A waveguide of width 4 with three bulges

x | 0 | 6 | 10 | 16 | 20 | 22 | 24 | 26
ceiling | 4 | 4 | 1 | 2 | 2 | 3 | 5 | 1
floor | 0 | −1 | −3 | −3 | −2 | −3 | −2 | −3

Two hard walls run straight between these heights, and level beyond them. Bound the eigenvalues λₙ of −∇² below the continuum.

Bounds are rounded outwards (lower ones down, upper ones up), and all levels with the potential V are rounded down. Gaps and percentages come from the printed numbers.

The continuum's edge is π²/16 = 0.6168503. A cross-section of width w costs at least V = π²/w², so the lowest level of −f″ + Vf is a lower bound. Trial states f(x) times the local transverse ground state instead see W = V + (π²(a² + ab + b²)/3 + (a − b)²/4)/w², where a and b are the floor's and ceiling's slopes. So every level of −f″ + Wf is an upper bound (Born–Huang).

x | w | a, b | Ww²
0 to 6 | 4 to 5 | −1/6, 0 | 109π²/108 + 1/144 = 9.968
6 to 10 | 5 to 4 | −1/2, −3/4 | 67π²/48 + 1/64 = 13.79
10 to 16 | 4 to 5 | 0, 1/6 | 109π²/108 + 1/144 = 9.968
16 to 20 | 5 to 4 | 1/4, 0 | 49π²/48 + 1/64 = 10.09
20 to 22 | 4 to 6 | −1/2, 1/2 | 13π²/12 + 1/4 = 10.94
22 to 24 | 6 to 7 | 1/2, 1 | 19π²/12 + 1/16 = 15.69
24 to 26 | 7 to 4 | −1/2, −2 | 11π²/4 + 9/16 = 27.70

At the energy edge − κ², the solution that decays on the left starts with f′/f = κ. By Sturm, a level lies lower exactly if f has a node or ends with f′/f < −κ. In unit steps, integrate with each step's least V at κ = 0.52, and with its largest W at κ = 0.28. The integration carries unrounded values.

to x | w there | least V | f′/f | largest W | f′/f
1 | 25/6 | 0.568 | 0.490 | 0.623 | 0.285
2 | 13/3 | 0.526 | 0.451 | 0.574 | 0.250
3 | 9/2 | 0.487 | 0.409 | 0.531 | 0.194
4 | 14/3 | 0.453 | 0.367 | 0.492 | 0.123
5 | 29/6 | 0.422 | 0.325 | 0.458 | 0.035
6 | 5 | 0.395 | 0.282 | 0.427 | −0.078
7 | 19/4 | 0.395 | 0.258 | 0.611 | −0.008
8 | 9/2 | 0.437 | 0.277 | 0.681 | 0.130
9 | 17/4 | 0.487 | 0.326 | 0.764 | 0.303
10 | 4 | 0.546 | 0.393 | 0.862 | 0.467
11 | 25/6 | 0.568 | 0.439 | 0.623 | 0.378
12 | 13/3 | 0.526 | 0.430 | 0.574 | 0.301
13 | 9/2 | 0.487 | 0.400 | 0.531 | 0.225
14 | 14/3 | 0.453 | 0.363 | 0.492 | 0.145
15 | 29/6 | 0.422 | 0.323 | 0.458 | 0.054
16 | 5 | 0.395 | 0.281 | 0.427 | −0.059
17 | 19/4 | 0.395 | 0.257 | 0.447 | −0.163
18 | 9/2 | 0.437 | 0.277 | 0.498 | −0.244
19 | 17/4 | 0.487 | 0.325 | 0.559 | −0.295
20 | 4 | 0.546 | 0.393 | 0.631 | −0.288
21 | 5 | 0.395 | 0.318 | 0.684 | −0.205
22 | 6 | 0.274 | 0.184 | 0.438 | −0.393
23 | 13/2 | 0.234 | 0.056 | 0.436 | −0.841
24 | 7 | 0.201 | −0.091 | 0.371 | −9.4
25 | 11/2 | 0.201 | −0.270 | 0.916 | node
26 | 4 | 0.326 | −0.398 | 1.731 | –

The first ends above −0.52 with no node, so no level is below 0.3464. The second has a node, so λ₁ ≤ 0.5385. These and finer steps give these levels, where with V only the first is a bound:

step | levels with V | with W
1 | 0.3541, 0.4774, 0.5088, 0.61207 | 0.5347, 0.5773
1/4 | 0.3827, 0.4922, 0.5234 | 0.5103, 0.5617, 0.5959
1/32 | 0.3924, 0.4967, 0.5279 | 0.5026, 0.5570, 0.5850

Cutting off a lead 1.5 widths down with a Robin wall of coefficient κ leaves a tail that costs at least its threshold minus κ². So λₙ is at least the smaller of that and the cut region's n-th level, which finite elements bound by Lehmann–Goerisch. The same functions, with tails that decay at the rate κ, give upper bounds. Binding is the edge minus the upper bound.

n | κ | lower | upper | binding/edge | gap/binding
1 | 0.3889 | 0.465493 | 0.465501 | 24.5% | 0.0053%
2 | 0.2859 | 0.535042 | 0.535045 | 13.3% | 0.0037%
3 | 0.2479 | 0.555350 | 0.555351 | 9.97% | 0.0016%

Neumann cuts at x = 0 and 26 leave level 4 at or above 0.6929, so exactly three levels lie below the edge. Of the binding energies of the first three, in steps of 1/32, V gives 148%, 147% and 145%, and W gives 75%, 73% and 52%.